How a potential on F polarizes the rest of HBF⁻

HBF⁻ lies in the yz plane, with z pointing from B to F and H on the +y side. It has B–H = 1.32 Å, B–F = 1.39 Å and ∠HBF = 102°. Ĥ is the Coulomb Hamiltonian of 12 electrons (4 more are frozen) in 9 orbitals: 3a′² 4a′² 5a′² 1a″² 6a′² 7a′² of Hartree–Fock (RHF) in aug-cc-pVDZ, and the 3 virtual combinations closest to the STO-3G space. Its rounded integrals define a finite-basis problem, not the continuum one. Energies are in Eh, with totals counted from E(RHF) = −124.660 Eh. The Fock levels are 3a′ −1.373 (88% on F), 4a′ −0.541 (77% on F), 5a′ −0.454 (88% on F), 1a″ −0.433 (94% on F), 6a′ −0.293 (46% on H), 7a′ −0.033 (83% on B), 2a″ 0.464 (94% on B), 8a′ 0.766 (71% on B) and 9a′ 0.849 (66% on B). Percentages are uncertified weights of orbitals on atoms and, below, of vectors in excitations i → a of the RHF determinant (only the largest are listed).

ψ is the lowest of 1316 ¹A′ states (in Cs), with energy E₀. Let O_b be the number of valence electrons on atom b, in Löwdin-orthogonalized projections of the valence STO-3G functions. Adding −εO_a to Ĥ, where a is F, changes ⟨O_b⟩ by εR_b to first order. Bound R_b, first when b is H. Bounds are rounded outwards. Widths are taken from the printed bounds; other table entries, intermediate steps and diagnostics use unrounded values.

As an exception, the self-response's ratio to the uncoupled one comes from the printed numbers. Its range is rounded outwards.

R_b = 2⟨f|K⁻¹|g⟩, where K = Ĥ − E₀, and f and g are the parts of O_aψ and O_bψ orthogonal to ψ. An untimed diagonalization, then verified, supplies ψ and the gap in K ⪰ Δ for each symmetry in which f has a part:
symmetry | states | lowest state | Δ | f consists of | ‖f‖ | ‖g‖ | ⟨f, g⟩
¹A′ | 1315 | 89% 7a′² → 2a″² | 0.435 | 24% 1a″ → 2a″ and 18% 3a′ → 9a′ | 0.6606 | 0.6224 | −0.021

For any x and y, with residuals r = f − Kx and s = g − Ky, J = ⟨f, y⟩ + ⟨x, s⟩ is off by ⟨r|K⁻¹|s⟩. As ‖2K⁻¹ − 1/Δ‖ ≤ 1/Δ, R_b lies in 2J + (⟨r, s⟩ ± ‖r‖‖s‖)/Δ (Barnsley–Robinson). With x = y = 0 this is (−0.02104 ± 0.6606×0.6224)/0.435 ≈ [−1.00, 0.90]. Taking x = f/ω, with f's mean excitation energy ω = 1.21, and y likewise, gives −0.0829 + (−0.0009370 ± 0.2591×0.1010)/0.435 ≈ [−0.15, −0.02]. Later rows make J stationary in larger spaces: the span of O_cψ over all atoms c, or excitations of the determinant. Widths are relative to the uncertified R_b = −0.0892.
x and y | dimension | ms | 2J | centre shift | ± | R_b | relative width | R_a
x = y = 0 | 0 | 5 | 0 | −0.048 | 0.945 | [−1.00, 0.90] | 2130% | [0.00, 2.01]
x ∝ f, y ∝ g | 1 | 8 | −0.083 | −0.002 | 0.06 | [−0.15, −0.02] | 146% | [0.72, 1.04]
span of all O_cψ | 2 | 8 | −0.083 | −0.01 | 0.058 | [−0.16, −0.03] | 146% | [0.72, 1.04]
singles | 11 | 15 | −0.08 | −0.019 | 0.277 | [−0.38, 0.18] | 628% | [0.71, 1.51]
up to doubles | 105 | 16 | −0.091 | 0.008 | 0.13 | [−0.22, 0.05] | 303% | [0.81, 1.05]
up to triples | 395 | 18 | −0.0897 | 0.0028 | 0.0175 | [−0.105, −0.069] | 40% | [0.854, 0.901]
up to quadruples | 890 | 45 | −0.08918 | 0.00003 | 0.00143 | [−0.0906, −0.0877] | 3.3% | [0.8586, 0.8617]
up to quintuples | 1215 | 76 | −0.089162 | 0.000039 | 0.000079 | [−0.08921, −0.08904] | 0.19% | [0.85890, 0.85914]

2J is no bound off the diagonal: it is too high in the row 'x ∝ f, y ∝ g' and too low in 'up to doubles'. The 2 vectors made from the correlated ψ give an interval 2.1 times narrower than the 105 excitations of the determinant.

For all atoms, beside the uncertified sum over uncoupled RHF orbitals:
b | bonds from F | ⟨f, g⟩ | uncoupled | x ∝ f, y ∝ g | span of all O_cψ | up to quintuples | first of all the trial spaces to fix the sign
F | 0 | 0.4365 | 0.770 | [0.72, 1.04] | [0.72, 1.04] | [0.85890, 0.85914] | x ∝ f, y ∝ g
B | 1 | −0.4154 | −0.734 | [−1.02, −0.61] | [−0.94, −0.63] | [−0.77007, −0.76972] | x ∝ f, y ∝ g
H | 2 | −0.0210 | −0.035 | [−0.15, −0.02] | [−0.16, −0.03] | [−0.08921, −0.08904] | x ∝ f, y ∝ g

Alternation of the sign with the number of bonds provably fails at H. By the best bounds on R_a, the self-response is 1.11 to 1.12 times the uncoupled one.